Band bottom of a rectangular array of quantum dots with plane group p2mm

A particle in the infinite continuum has H = −∇²/(4π²) + V. The cell is spanned by perpendicular vectors of lengths 1 and 1.5. With centres in fractional coordinates, V = −5 in discs of radius 0.11 centred at (1/2, 0.3) and (1/2, 0.7); V = −5 in discs of radius 0.22 centred at (0, 1/4) and (0, 3/4); and V = 0 elsewhere. Bound its least energy E₀.

Bounds are rounded outwards (lower ones down, upper ones up), and each term in a sum's upper bound is rounded up. Percentage widths come from the printed numbers.

The discs fill f = 2×π×0.11²/1.5 ≈ 0.05068 and 2×π×0.22²/1.5 ≈ 0.20274 of the cell. So ⟨V⟩ ≈ −1.2671, its variance is σ² ≈ 4.730, and −5 ≤ E₀ ≤ −1.26. Wave vectors are listed in the reciprocal basis, so exp(2πi G·r) is periodic for integers G = (h, j), and |G|² = h² + (4/9)j². The ground state is periodic, and every wave but the constant has kinetic energy t = |G|² ≥ 4/9. Temple's bound fails, since 4/9 − 5 doesn't exceed ⟨V⟩. Capping all those t at 4/9 lowers H to 4/9 + V minus 4/9 times the projector on the constant. So E is a lower bound if 4/9 + V − E is positive, with harmonic mean at least 4/9. At E = −4.68 that mean is 1/(0.05068/(4/9 − 0.32) + 0.20274/(4/9 − 0.32) + 0.74658/(4/9 + 4.68)) ≈ 0.458.

The Fourier coefficients are V(G) = Σ V f F S, where F = 2J₁(x)/x at x = 2π|G| × radius, and S is the mean of exp(−2πi G·r) over the centres. Let w sum |V(G)|² over a set of equivalent G, so that by Parseval the w total σ². Off the constant, H ≥ t − 5, so by the Schur complement any E below −41/9 with Σ w/(t − 5 − E) ≤ ⟨V⟩ − E is a lower bound. Try E = −4.58, with F and w calculated from unrounded values:

G | count | t | x | F | S | w | w/(t − 0.42) ≤
(0, 1) | 2 | 4/9 | 0.46, 0.92 | 0.974, 0.898 | −0.309, 0 | 0.01163 | 0.476
(1, 0) | 2 | 1 | 0.69, 1.38 | 0.941, 0.779 | −1, 1 | 0.6083 | 1.049
(1, 1) | 4 | 13/9 | 0.83, 1.66 | 0.916, 0.692 | 0.309, 0 | 0.0206 | 0.021
(0, 2) | 2 | 16/9 | 0.92, 1.84 | 0.898, 0.631 | −0.809, −1 | 1.358 | 1.001
(1, 2) | 4 | 25/9 | 1.15, 2.30 | 0.843, 0.468 | 0.809, −1 | 0.3639 | 0.155
(2, 0) | 2 | 4 | 1.38, 2.76 | 0.779, 0.305 | 1, 1 | 0.5130 | 0.144
(0, 3) | 2 | 4 | 1.38, 2.76 | 0.779, 0.305 | 0.809, 0 | 0.0511 | 0.015
(2, 1) | 4 | 40/9 | 1.46, 2.91 | 0.757, 0.254 | −0.309, 0 | 0.0141 | 0.004

The remaining 1.79, or 38% of σ², has t ≥ 5 and adds at most 0.391. The total, 3.256, is under ⟨V⟩ − E ≥ 3.312, so E₀ ≥ −4.58, which beats −4.68.

Now keep all waves below t = Λ, and write [g] for a function's matrix in them. Schur's bound subtracts ([V²] − [V]²)/(Λ − 5 − E) from [V]. Capping the kinetic energy at Λ replaces [V] by [1/(Λ + V − E)]⁻¹ − Λ + E, since a positive g is at least [1/g]⁻¹. Either way, E is a lower bound if t plus that matrix has no eigenvalue below E.

waves | Λ | Ritz (upper) | Schur | capped | width/(⟨V⟩ − E₀) | time
1 | 4/9 | −1.26 | −5.64 | −4.68 | 165% | 3 ms
9 | 16/9 | −2.74 | −5.17 | −3.92 | 57% | 4 ms
27 | 52/9 | −3.27 | −3.70 | −3.46 | 9.2% | 5 ms
65 | 136/9 | −3.318 | −3.387 | −3.374 | 2.7% | 8 ms
199 | 388/9 | −3.339 | −3.351 | −3.351 | 0.58% | 45 ms
599 | 128 | −3.3429 | −3.3450 | −3.3449 | 0.096% | 0.6 s

So −3.3449 ≤ E₀ ≤ −3.3429. The table's percentages take ⟨V⟩ − E₀ as 2.0758. From 65 waves on, the width falls about as Λ^−1.6. The Ritz state has kinetic energy 1.1, and 0.15% and 89% of its weight in the two sets of discs, which fill 5.1% and 20%.

Second-order perturbation theory has Σw/t ≈ 0.026 + 0.608 + 0.014 + 0.764 + 0.131 + 0.128 + 0.013 + 0.003, plus at most 0.358. Its energy, in [−3.32, −2.95], is provably too high.

At other strengths:

V scaled by | ⟨V⟩ | capped, one wave | E₀ from 199 waves
−1 | 1.27 | 0.10 | [0.469, 0.474]
0.25 | −0.32 | −0.96 | [−0.462, −0.460]
1 | −1.27 | −4.68 | [−3.351, −3.339]
4 | −5.07 | −19.68 | [−17.805, −17.749]